CH₄⁹⁺ as a regular pentagon: a two-sided bound from Temple's inequality, with the next level bounded by Sturmians

An electron moves around these fixed nuclei, with positions (x, y, z) in bohr:
  1: charge 6 at (0.006, 0, 0)
  2: charge 1 at (−0.182, 0.259, 0)
  3: charge 1 at (−0.486, 0.16, 0)
  4: charge 1 at (−0.486, −0.16, 0)
  5: charge 1 at (−0.182, −0.259, 0)
E is the ground-state energy. In atomic units, without the constant repulsion between the nuclei, H = −∇²/2 + V, where V is the sum over the nuclei of −(charge)/(distance from the nucleus). Write Δ for ∇².
A variational calculation with many Gaussians gives E ≈ −28.044 (computed). It guides the search, but the proof does not rely on it. The task is to bound E from both sides, without a basis set. Proved bounds are rounded outwards at each step, and the window comes from the printed bounds.

Let E₁ be the next level among states that are even in y and z, as the lowest one is. On these states (H − E)(H − E₁) ≥ 0, as no level lies between. For a trial state with mean ⟨H⟩ < E₁ and variance σ² = ⟨H²⟩ − ⟨H⟩², that gives
  ⟨H⟩ − σ²/(E₁ − ⟨H⟩) ≤ E ≤ ⟨H⟩ (Temple's inequality).
E₁ may be replaced by a proved lower bound that is still above ⟨H⟩, but not by a variational estimate, which is too high. So first bound E₁ from below.

Let T = (k² − ∇²)/2. By the Birman–Schwinger principle, H has as many levels below −k²/2 as −kT⁻¹V has eigenvalues above k. For one nucleus of charge Z, that operator's eigenvalues are Z/n, and its eigenfunctions are the Sturmians of shell n, which are hydrogen-like orbitals that all have the exponent k. Keep the shells n ≤ N on each nucleus, and raise its other eigenvalues to Z/(N + 1). In the inner product ⟨f|T|g⟩, that gives
  −kT⁻¹V ≤ C + F,
where the number C is the sum of Z/(N + 1) over the nuclei, and F is the sum of Z(1/n − 1/(N + 1)) times the projection on each shell that is kept. F has finite rank, so its eigenvalues are those of a small matrix of the Sturmians' overlaps. These are polynomials times exponentials, such as (1 + kR) exp(−kR) for two 1s Sturmians a distance R apart. If C plus F's second largest eigenvalue on these states is at most k, then E₁ ≥ −k²/2. Each step tries one more shell on each group of nuclei, up to N = 3, and keeps the best if it gains enough. Here are the smallest such k, rounded up, as shells are added, where N is listed for the groups of nuclei {1}, {2, 5} and {3, 4}:
  N | size of the matrix | C | k | F's two largest eigenvalues | −k²/2, rounded down
  1, 1, 1 | 3 | 5.000 | 5.77 | 3.301, 0.766 | −16.7
  2, 1, 1 | 5 | 4.000 | 5.56 | 4.326, 1.550 | −15.5 (kept)
  1, 2, 1 | 6 | 4.667 | 5.61 | 3.568, 0.941 | −15.8
  1, 1, 2 | 6 | 4.667 | 5.67 | 3.459, 0.995 | −16.1
  3, 1, 1 | 9 | 3.500 | 5.54 | 4.828, 2.037 | −15.4
  2, 2, 1 | 8 | 3.667 | 5.4 | 4.603, 1.728 | −14.6 (kept)
  2, 1, 2 | 8 | 3.667 | 5.41 | 4.507, 1.735 | −14.7
  3, 2, 1 | 12 | 3.167 | 5.39 | 5.104, 2.215 | −14.6
  2, 3, 1 | 14 | 3.500 | 5.36 | 4.755, 1.859 | −14.4
  2, 2, 2 | 11 | 3.333 | 5.25 | 4.808, 1.911 | −13.8 (kept)
One more step, not shown, raises the bound by less than 5% of its distance from the computed E, so it is not kept. At k = 5.25, the condition was verified in interval arithmetic, which proves E₁ ≥ −13.8.

Terms that are alike share a coefficient, and are written as sums:
  Σ is over all the nuclei
  Σ_A is over nucleus 1
  Σ_C is over nuclei 3 and 4
  Σ_K is over the pairs (1, 2) and (1, 5), 0.32 apart
  Σ_L is over the pairs (2, 3) and (5, 4), 0.32 apart
  Σ_M is over the pair (3, 4), 0.32 apart
Inside a sum, a is the electron's distance from the first nucleus and b from the second. So |∇a| = 1 and Δa = 2/a, and c = ∇a·∇b is the cosine of the angle between the directions to the two nuclei. Also r² = x² + y² + z².

Now take ψ = P, with P a combination of Slater-like functions, so that Hψ = VP − ΔP/2. The variance is the mean square of Hψ/ψ − ⟨H⟩, the deviation of the local energy. The tables of regions show where that is large, but do not steer the search. Each round scans a fixed list of functions, with exponents and constants sized from the variational calculation, skipping any that are nearly combinations of those in use. Of the candidates that do not raise ⟨H⟩ too far, it keeps the one that gives the least σ². The others shown are sampled afterwards, favouring a low σ² or ⟨H⟩ but leaving out near-ties with the one kept. These rounds are only computed, and the last state is then treated rigorously.

Using the computed E, draw an exponent at random near 0.9√(−2E), and round it. Start with equal orbitals on all the nuclei, P = Σ(exp(−6.8a)).
Then ⟨H⟩ ≈ −20.1 and σ² ≈ 520. Temple's correction is about 520/6.3 ≈ 83.

Round 1. The variance comes from these regions:
  region | probability | share of σ² | mean deviation there
  within 0.1 of nucleus 1 | 3% | 4% | −28
  within 0.1 of nucleus 2 or 5 | 5% | 38% | 38
  within 0.1 of nucleus 3 or 4 | 5% | 42% | 44
  in between | 71% | 14% | −4
  over 0.3 from every nucleus | 16% | 2% | −6
Some of the candidates have these Laplacians:
  f = Σ_A(exp(−6.8a)), Δf = Σ_A((46.24 − 13.6/a) exp(−6.8a)).
  f = Σ_L(exp(−5a − 5b)), Δf = Σ_L((−10/a − 10/b + 50 + 50c) exp(−5a − 5b)).
  f = Σ_L(b exp(−6.8a)), Δf = Σ_L((2/b − 13.6b/a + 46.24b − 13.6c) exp(−6.8a)).
  f = Σ_K(exp(−6.8a)/(0.5 + b)), Δf = Σ_K((−13.6/(a(0.5 + b)) + 46.24/(0.5 + b) − 2/(b(0.5 + b)²) + 13.6c/(0.5 + b)² + 2/(0.5 + b)³) exp(−6.8a)).
  f = Σ_K(exp(−5a − 5b)), Δf = Σ_K((−10/a − 10/b + 50 + 50c) exp(−5a − 5b)).
  f = Σ_K(b² exp(−6.8a)), Δf = Σ_K((6 − 13.6b²/a + 46.24b² − 27.2bc) exp(−6.8a)).
With the coefficients that minimize σ² for each of the 90 candidates, the results include:
  function | its coefficient | ⟨H⟩ | σ²
  Σ_A(exp(−6.8a)) | 27 | −27.80 | 26.4
  Σ_L(exp(−5a − 5b)) | −2.4 | −22.22 | 451
  Σ_L(b exp(−6.8a)) | no gain (meaning under about 1%)
  Σ_K(exp(−6.8a)/(0.5 + b)) | 13 | −27.67 | 39.4
  Σ_K(exp(−5a − 5b)) | 12 | −24.35 | 387
  Σ_K(b² exp(−6.8a)) | 74 | −22.90 | 111
Keep Σ_A(exp(−6.8a)). Rounded, P = Σ(exp(−6.8a)) + 30 Σ_A(exp(−6.8a)).
Then ⟨H⟩ ≈ −27.8 and σ² ≈ 26. Temple's correction is about 26/14 ≈ 1.9.

Round 2. The variance comes from these regions:
  region | probability | share of σ² | mean deviation there
  within 0.1 of nucleus 1 | 14% | 70% | 7
  within 0.1 of nucleus 2 or 5 | 2% | 2% | −3
  within 0.1 of nucleus 3 or 4 | under 0.5% | 7% | 15
  in between | 69% | 20% | −1.4
  over 0.3 from every nucleus | 15% | 1% | −0.1
Some of the candidates have these Laplacians:
  f = y² exp(−10√(0.05 + r²)), Δf = (2 + 100r²y²/(0.05 + r²) + 10r²y²/((0.05 + r²)√(0.05 + r²)) − 70y²/√(0.05 + r²)) exp(−10√(0.05 + r²)).
  f = Σ_K((a − b) exp(−6.8a)), Δf = Σ_K((2/a − 13.6(a − b)/a − 2/b + 13.6(c − 1) + 46.24(a − b)) exp(−6.8a)).
  f = Σ_M(ab exp(−3.4a − 3.4b)), Δf = Σ_M((2a/b + 2b/a − 6.8a(2 + c) − 6.8b(2 + c) + 2c + 23.12ab(1 + c)) exp(−3.4a − 3.4b)).
  f = exp(−6.8√(0.05 + r²)), Δf = (46.24r²/(0.05 + r²) + 6.8r²/((0.05 + r²)√(0.05 + r²)) − 20.4/√(0.05 + r²)) exp(−6.8√(0.05 + r²)).
  f = Σ_M(exp(−5.44a − 1.36b) + exp(−1.36a − 5.44b)), Δf = Σ_M((−10.88/a − 2.72/b + 1.8496(17 + 8c)) exp(−5.44a − 1.36b) + (−2.72/a − 10.88/b + 1.8496(17 + 8c)) exp(−1.36a − 5.44b)).
With the coefficients that minimize σ² for each of the 89 candidates, the results include:
  function | its coefficient | ⟨H⟩ | σ²
  y² exp(−10√(0.05 + r²)) | 260 | −27.809 | 24.1
  Σ_K((a − b) exp(−6.8a)) | 21 | −27.988 | 2.33
  Σ_M(ab exp(−3.4a − 3.4b)) | 34 | −27.707 | 20.4
  exp(−6.8√(0.05 + r²)) | 20 | −27.881 | 5.05
  Σ_M(exp(−5.44a − 1.36b) + exp(−1.36a − 5.44b)) | −0.72 | −27.805 | 25.4
Keep Σ_K((a − b) exp(−6.8a)). Rounded, P = Σ(exp(−6.8a)) + 60 Σ_A(exp(−6.8a)) + 20 Σ_K((a − b) exp(−6.8a)).
Then ⟨H⟩ ≈ −27.98 and σ² ≈ 2.4. Temple's correction is about 2.4/14 ≈ 0.17.

Round 3. The variance comes from these regions:
  region | probability | share of σ² | mean deviation there
  within 0.1 of nucleus 1 | 13% | 17% | 1.2
  within 0.1 of nucleus 2 or 5 | 2% | 5% | −2.5
  within 0.1 of nucleus 3 or 4 | under 0.5% | 13% | 4
  in between | 70% | 59% | −0.3
  over 0.3 from every nucleus | 15% | 6% | 0.4
Some of the candidates have these Laplacians:
  f = Σ_L((b − a) exp(−6.8b)), Δf = Σ_L((−2/a + 2/b − 13.6(b − a)/b + 13.6(c − 1) + 46.24(b − a)) exp(−6.8b)).
  f = Σ_L((a − b)² exp(−3.4a − 3.4b)), Δf = Σ_L((4(a − b)/a − 6.8(a − b)²/a − 4(a − b)/b − 6.8(a − b)²/b + 4(1 − c) + 23.12(1 + c)(a − b)²) exp(−3.4a − 3.4b)).
  f = Σ_A(a exp(−10a)), Δf = Σ_A((2/a − 40 + 100a) exp(−10a)).
  f = x exp(−6.8√(0.05 + r²))/(0.05 + r²), Δf = (−34x/((0.05 + r²)√(0.05 + r²)) − 10x/(0.05 + r²)² + 46.24r²x/(0.05 + r²)² + 34r²x/((0.05 + r²)²√(0.05 + r²)) + 8r²x/(0.05 + r²)³) exp(−6.8√(0.05 + r²)).
With the coefficients that minimize σ² for each of the 88 candidates, the results include:
  function | its coefficient | ⟨H⟩ | σ²
  Σ_L((b − a) exp(−6.8b)) | 1.6 | −28.004 | 1.60
  Σ_L((a − b)² exp(−3.4a − 3.4b)) | −12 | −28.018 | 1.56
  Σ_A(a exp(−10a)) | −13 | −28.002 | 2.13
  x exp(−6.8√(0.05 + r²))/(0.05 + r²) | no gain
Keep Σ_L((a − b)² exp(−3.4a − 3.4b)). Rounded, P = Σ(exp(−6.8a)) + 30 Σ_A(exp(−6.8a)) + 10 Σ_K((a − b) exp(−6.8a)) − 12 Σ_L((a − b)² exp(−3.4a − 3.4b)).
Then ⟨H⟩ ≈ −28.02 and σ² ≈ 1.6. Temple's correction is about 1.6/14 ≈ 0.11.

Round 4. The variance comes from these regions:
  region | probability | share of σ² | mean deviation there
  within 0.1 of nucleus 1 | 13% | 18% | 0.9
  within 0.1 of nucleus 2 or 5 | 2% | 12% | −2.9
  within 0.1 of nucleus 3 or 4 | under 0.5% | 8% | 4
  in between | 70% | 53% | −0.2
  over 0.3 from every nucleus | 15% | 9% | 0.5
Some of the candidates have these Laplacians:
  f = Σ_M(exp(−3.4a − 3.4b)), Δf = Σ_M((−6.8/a − 6.8/b + 23.12(1 + c)) exp(−3.4a − 3.4b)).
  f = Σ_M(b exp(−6.8a) + a exp(−6.8b)), Δf = Σ_M((2/b − 13.6b/a + 46.24b − 13.6c) exp(−6.8a) + (2/a − 13.6a/b + 46.24a − 13.6c) exp(−6.8b)).
  f = Σ_L(ab exp(−3.4a − 3.4b)), Δf = Σ_L((2a/b + 2b/a − 6.8a(2 + c) − 6.8b(2 + c) + 2c + 23.12ab(1 + c)) exp(−3.4a − 3.4b)).
  f = x exp(−10√(0.1 + r²)), Δf = (100r²x/(0.1 + r²) + 10r²x/((0.1 + r²)√(0.1 + r²)) − 50x/√(0.1 + r²)) exp(−10√(0.1 + r²)).
  f = Σ_K(exp(−1.36a − 5.44b)), Δf = Σ_K((−2.72/a − 10.88/b + 1.8496(17 + 8c)) exp(−1.36a − 5.44b)).
With the coefficients that minimize σ² for each of the 86 candidates, the results include:
  function | its coefficient | ⟨H⟩ | σ²
  Σ_M(exp(−3.4a − 3.4b)) | −0.33 | −28.017 | 1.52
  Σ_M(b exp(−6.8a) + a exp(−6.8b)) | −0.95 | −28.024 | 1.12
  Σ_L(ab exp(−3.4a − 3.4b)) | no gain
  x exp(−10√(0.1 + r²)) | −54 | −28.031 | 1.22
  Σ_K(exp(−1.36a − 5.44b)) | 0.96 | −28.021 | 1.08
Keep Σ_K(exp(−1.36a − 5.44b)). Rounded, P = Σ(exp(−6.8a)) + 36 Σ_A(exp(−6.8a)) + 11.5 Σ_K((a − b) exp(−6.8a)) − 15 Σ_L((a − b)² exp(−3.4a − 3.4b)) + Σ_K(exp(−1.36a − 5.44b)).
Then ⟨H⟩ ≈ −28.022 and σ² ≈ 1.1. Temple's correction is about 1.1/14 ≈ 0.079.

Round 5. The variance comes from these regions:
  region | probability | share of σ² | mean deviation there
  within 0.1 of nucleus 1 | 12% | 19% | 0.5
  within 0.1 of nucleus 2 or 5 | 2% | 5% | 0.1
  within 0.1 of nucleus 3 or 4 | under 0.5% | 2% | −1.6
  in between | 70% | 62% | −0.2
  over 0.3 from every nucleus | 16% | 12% | 0.5
Some of the candidates have these Laplacians:
  f = y² exp(−10√(0.1 + r²)), Δf = (2 + 100r²y²/(0.1 + r²) + 10r²y²/((0.1 + r²)√(0.1 + r²)) − 70y²/√(0.1 + r²)) exp(−10√(0.1 + r²)).
  f = Σ_C(exp(−6.8a)/(0.2 + a)), Δf = Σ_C((−13.6/(a(0.2 + a)) + 46.24/(0.2 + a) − 2/(a(0.2 + a)²) + 13.6/(0.2 + a)² + 2/(0.2 + a)³) exp(−6.8a)).
  f = x exp(−10√(0.05 + r²)), Δf = (100r²x/(0.05 + r²) + 10r²x/((0.05 + r²)√(0.05 + r²)) − 50x/√(0.05 + r²)) exp(−10√(0.05 + r²)).
  f = Σ_C(exp(−6.8a)), Δf = Σ_C((46.24 − 13.6/a) exp(−6.8a)).
  f = Σ_K((a − b)² exp(−3.4a − 3.4b)), Δf = Σ_K((4(a − b)/a − 6.8(a − b)²/a − 4(a − b)/b − 6.8(a − b)²/b + 4(1 − c) + 23.12(1 + c)(a − b)²) exp(−3.4a − 3.4b)).
With the coefficients that minimize σ² for each of the 85 candidates, the results include:
  function | its coefficient | ⟨H⟩ | σ²
  y² exp(−10√(0.1 + r²)) | no gain
  x exp(−10√(0.1 + r²)) | −61 | −28.032 | 0.808
  Σ_C(exp(−6.8a)/(0.2 + a)) | 0.038 | −28.021 | 1.06
  x exp(−10√(0.05 + r²)) | −21 | −28.030 | 0.920
  Σ_C(exp(−6.8a)) | −1.8 | −28.026 | 0.752
  Σ_K((a − b)² exp(−3.4a − 3.4b)) | −18 | −28.027 | 0.681
Keep Σ_K((a − b)² exp(−3.4a − 3.4b)). Rounded, P = Σ(exp(−6.8a)) + 35 Σ_A(exp(−6.8a)) + 7.5 Σ_K((a − b) exp(−6.8a)) − 13 Σ_L((a − b)² exp(−3.4a − 3.4b)) + 2.4 Σ_K(exp(−1.36a − 5.44b)) − 18 Σ_K((a − b)² exp(−3.4a − 3.4b)).
Then ⟨H⟩ ≈ −28.027 and σ² ≈ 0.68. Temple's correction is about 0.68/14 ≈ 0.049.

Round 6. The variance comes from these regions:
  region | probability | share of σ² | mean deviation there
  within 0.1 of nucleus 1 | 12% | 5% | 0.1
  within 0.1 of nucleus 2 or 5 | 2% | 2% | 0.4
  within 0.1 of nucleus 3 or 4 | under 0.5% | 2% | −0.2
  in between | 70% | 72% | −0.1
  over 0.3 from every nucleus | 16% | 19% | 0.5
Some of the candidates have these Laplacians:
  f = Σ_C(a exp(−20a)), Δf = Σ_C((2/a − 80 + 400a) exp(−20a)).
  f = z² exp(−6.8√(0.05 + r²))/(0.05 + r²), Δf = (2/(0.05 + r²) − 47.6z²/((0.05 + r²)√(0.05 + r²)) − 14z²/(0.05 + r²)² + 46.24r²z²/(0.05 + r²)² + 34r²z²/((0.05 + r²)²√(0.05 + r²)) + 8r²z²/(0.05 + r²)³) exp(−6.8√(0.05 + r²)).
  f = y² exp(−6.8√(0.05 + r²))/(0.05 + r²), Δf = (2/(0.05 + r²) − 47.6y²/((0.05 + r²)√(0.05 + r²)) − 14y²/(0.05 + r²)² + 46.24r²y²/(0.05 + r²)² + 34r²y²/((0.05 + r²)²√(0.05 + r²)) + 8r²y²/(0.05 + r²)³) exp(−6.8√(0.05 + r²)).
  f = y² exp(−6.8√(0.1 + r²))/(0.1 + r²), Δf = (2/(0.1 + r²) − 47.6y²/((0.1 + r²)√(0.1 + r²)) − 14y²/(0.1 + r²)² + 46.24r²y²/(0.1 + r²)² + 34r²y²/((0.1 + r²)²√(0.1 + r²)) + 8r²y²/(0.1 + r²)³) exp(−6.8√(0.1 + r²)).
With the coefficients that minimize σ² for each of the 81 candidates, the results include:
  function | its coefficient | ⟨H⟩ | σ²
  Σ_C(a exp(−20a)) | no gain
  z² exp(−6.8√(0.05 + r²))/(0.05 + r²) | 0.66 | −28.027 | 0.672
  x exp(−10√(0.05 + r²)) | −14 | −28.032 | 0.613
  y² exp(−6.8√(0.05 + r²))/(0.05 + r²) | −3.8 | −28.033 | 0.514
  x exp(−10√(0.1 + r²)) | −45 | −28.034 | 0.547
  y² exp(−10√(0.05 + r²)) | −92 | −28.033 | 0.533
  y² exp(−6.8√(0.1 + r²))/(0.1 + r²) | −8.1 | −28.033 | 0.528
Keep y² exp(−6.8√(0.05 + r²))/(0.05 + r²). Rounded, P = Σ(exp(−6.8a)) + 36 Σ_A(exp(−6.8a)) + 6.3 Σ_K((a − b) exp(−6.8a)) − 13 Σ_L((a − b)² exp(−3.4a − 3.4b)) + 3.2 Σ_K(exp(−1.36a − 5.44b)) − 27 Σ_K((a − b)² exp(−3.4a − 3.4b)) − 4y² exp(−6.8√(0.05 + r²))/(0.05 + r²).
Then ⟨H⟩ ≈ −28.032 and σ² ≈ 0.53. Temple's correction is about 0.53/14 ≈ 0.038.
One more round still finds a gain, but only six rounds were planned, so stop here.

For the last state kept, integration with interval arithmetic on boxes, with separate bounds at the nuclei and far away, gives −28.0354 ≤ ⟨H⟩ ≤ −28.0292 and σ² ≤ 0.532. Temple's correction is at most 0.532/14.2 ≤ 0.0375, which proves −28.0729 ≤ E ≤ −28.0292, a window of 0.044.